Testing the correlations of four spins 3/2

Let Cᵢⱼ = 4⟨Sᵢ·Sⱼ⟩, with ħ = 1. Does any state have these values?
  (a) C₁₂ = 0.9, C₁₃ = −11.4, C₁₄ = −4.4, C₂₃ = −4.2, C₂₄ = −14.9, C₃₄ = −2.1
  (b) C₁₂ = −0.5, C₁₃ = −6.9, C₁₄ = −5, C₂₃ = −6, C₂₄ = −11.5, C₃₄ = −0.5
  (c) C₁₂ = −10.9, C₁₃ = −7.9, C₁₄ = 2.9, C₂₃ = 5.9, C₂₄ = −7.9, C₃₄ = −12.6
  (d) C₁₂ = −2.7, C₁₃ = 2.7, C₁₄ = −13.2, C₂₃ = −10.8, C₂₄ = 2.7, C₃₄ = −2.7

(a) Each lies in a pair's range, [−15, 9]. The total spin S of a group fixes Σ Sᵢ·Sⱼ over its pairs at [S(S+1) − Σ s(s+1)]/2, and two groups with largest spins a ≥ b have a scalar product of at least −b(a + 1). So sums of C have floors, which the tables test on each group of sites.

For three sites, the sum over all pairs is at least 4·(3/4 − 3·(15/4))/2, at S = 1/2. The sum from each site in turn to the rest, such as C₁₂ + C₁₃, is at least 4·(−3/2)·4.
sites | all pairs ≥ −21 | each site with the rest ≥ −24
1 2 3 | −14.7 | −10.5, −3.3, −15.6
1 2 4 | −18.4 | −3.5, −14, −19.3
1 3 4 | −17.9 | −15.8, −13.5, −6.5
2 3 4 | −21.2 | −19.1, −6.3, −17

So no state has them: C₂₃ + C₂₄ + C₃₄ = −4.2 − 14.9 − 2.1 = −21.2 is 0.95% beyond its floor.

(b) Each lies in a pair's range, [−15, 9].

sites | all pairs ≥ −21 | each site with the rest ≥ −24
1 2 3 | −13.4 | −7.4, −6.5, −12.9
1 2 4 | −17 | −5.5, −12, −16.5
1 3 4 | −12.4 | −11.9, −7.4, −5.5
2 3 4 | −18 | −17.5, −6.5, −12

For four sites, the sum over all pairs is at least 4·(0 − 4·(15/4))/2, at S = 0. The sum from each site in turn to the rest, such as C₁₂ + C₁₃ + C₁₄, is at least 4·(−3/2)·(11/2). The three ways of splitting them into two pairs give sums such as C₁₃ + C₁₄ + C₂₃ + C₂₄, of at least 4·(−3)·4.
sites | all pairs ≥ −30 | each site with the rest ≥ −33 | two against two ≥ −48
1 2 3 4 | −30.4 | −12.4, −18, −13.4, −17 | −29.4, −12, −19.4

So no state has them: C₁₂ + C₁₃ + C₁₄ + C₂₃ + C₂₄ + C₃₄ = −0.5 − 6.9 − 5 − 6 − 11.5 − 0.5 = −30.4 is 1.3% beyond its floor.

(c) Each lies in a pair's range, [−15, 9].

sites | all pairs ≥ −21 | each site with the rest ≥ −24
1 2 3 | −12.9 | −18.8, −5, −2
1 2 4 | −15.9 | −8, −18.8, −5
1 3 4 | −17.6 | −5, −20.5, −9.7
2 3 4 | −14.6 | −2, −6.7, −20.5

sites | all pairs ≥ −30 | each site with the rest ≥ −33 | two against two ≥ −48
1 2 3 4 | −30.5 | −15.9, −12.9, −14.6, −17.6 | −7, −14.7, −39.3

So no state has them: C₁₂ + C₁₃ + C₁₄ + C₂₃ + C₂₄ + C₃₄ = −10.9 − 7.9 + 2.9 + 5.9 − 7.9 − 12.6 = −30.5 is 1.7% beyond its floor.

(d) Each lies in a pair's range, [−15, 9].

sites | all pairs ≥ −21 | each site with the rest ≥ −24
1 2 3 | −10.8 | 0, −13.5, −8.1
1 2 4 | −13.2 | −15.9, 0, −10.5
1 3 4 | −13.2 | −10.5, 0, −15.9
2 3 4 | −10.8 | −8.1, −13.5, 0

sites | all pairs ≥ −30 | each site with the rest ≥ −33 | two against two ≥ −48
1 2 3 4 | −24 | −13.2, −10.8, −10.8, −13.2 | −18.6, −29.4, 0

All pass, which alone proves nothing. They belong to the mixture of 40% (1,4)↑₂↓₃, 30% (1,4)(2,3) and 30% ↑₁↓₂↑₃↓₄, where (i,j) is a singlet and an arrow a fully polarized spin.